Saturation field of competing exchange on a bond-depleted triangular lattice, J = (1, −3)

Spins 1/2 sit on an infinite triangular lattice with 1/4 of its bonds removed. Its 2D cell has four sites (A1 to A3, B), and A2(1,0) is A2 shifted by (1,0) cells. Each cell's nine bonds form two symmetry classes:
class 1, J₁ = 1: A1–A2, A1–A2(1,0), A1–A3, A1–A3(0,1), A2–A3, A2–A3(−1,1) (making a connected net)
class 2, J₂ = −3: A1–B(0,1), A2–B, A3–B(1,0) (making three-arm stars)
H = Σ J Sᵢ·Sⱼ − h Σ Sᶻᵢ counts each bond once, with ħ = 1. Bound h*, the least h at which the fully polarized state is a ground state.

Bounds are rounded outwards (lower ones down, upper ones up). Gaps come from the printed bounds.

Let p₁, p₂ average the singlet projector Π = 1/4 − S·S by class, and n average ν = 1/2 − Sᶻ. A cell's energy exceeds the polarized state's by −6p₁ + 9p₂ + 4hn. Since 0 ≤ Πᵢⱼ ≤ νᵢ + νⱼ, and the antiferromagnetic couplings sum to 4 at A1 and 0 at B, h* ≤ 4.

Give a magnon, or one flipped spin, the amplitudes u = −9, 9, 4, 5 on A1, A2, A3, B, changing sign with each step along the second axis. A bond's Π is then (Δu)²/2, and by class Σ(Δu)² is 2 × 5² + 2 × 13² + 2 × 18² = 1036 and 1² + 2 × 4² = 33. So h* ≥ (1036 − 3 × 33)/(2 × 203) = 937/406 > 2.307.

This optimized state lies below the polarized one for h under its entry, by interval arithmetic.
state | h* ≥
one magnon, with Bloch phases (120°, −120°) per cell | 2.468
A search for compact bound states of two, three or four magnons found none that beats one magnon.

Spread the coefficients of −6p₁ + 9p₂ + 4hn over a cluster to make an operator W, perhaps with added terms whose weights cancel over equivalent places. If W ≥ 0, then summing its symmetry copies shows that no state lies below the polarized one, so h* ≤ h. Here is one of 12 clusters tried with tuned weights, the best trade-off of bound and simplicity in its size range:
I, a class-1 bond with three of its seven neighbours: A1, A2, A3, B(0,1), B
The table has the best h at which a search by Newton's method certified each, to 0.001, with the number of free weights in brackets.
cluster | sites | equal weights | tuned weights | added pair terms | added three-site terms | gap relative to 2.468 | seconds
I | 5 | 2.764 | 2.469 (6) | 2.469 (16) | 2.469 (30) | 0.041% | 0.4

At h = 2.47, number the sites of I from 1 to 5 and share out these weights evenly:
Π, class 1, total −6: −2 over 1–2; −2 over 1–3; −2 over 2–3
Π, class 2, total 9: 4.5 over 1–4; 4.5 over 2–5
ν, A sites, total 7.41: 2.205 over 1; 2.204 over 2; 3.001 over 3
ν, B sites, total 2.47: 1.235 over 4; 1.235 over 5
With 1 to 5 flipped spins, W's lowest levels are 0.00097, 0.82, 2.3, 4.4, 9.9. Interval Cholesky factorization proves W ≥ 0.00097 outside the polarized state, where it vanishes, so h* ≤ 2.47. The table's 2.469 comes from a separate certificate at that h, with the weights tuned to seven decimals.

The best upper bound is the table's entry for I with tuned weights, whose certificate isn't printed. So 2.468 ≤ h* ≤ 2.469. The two sides are only 0.001 apart.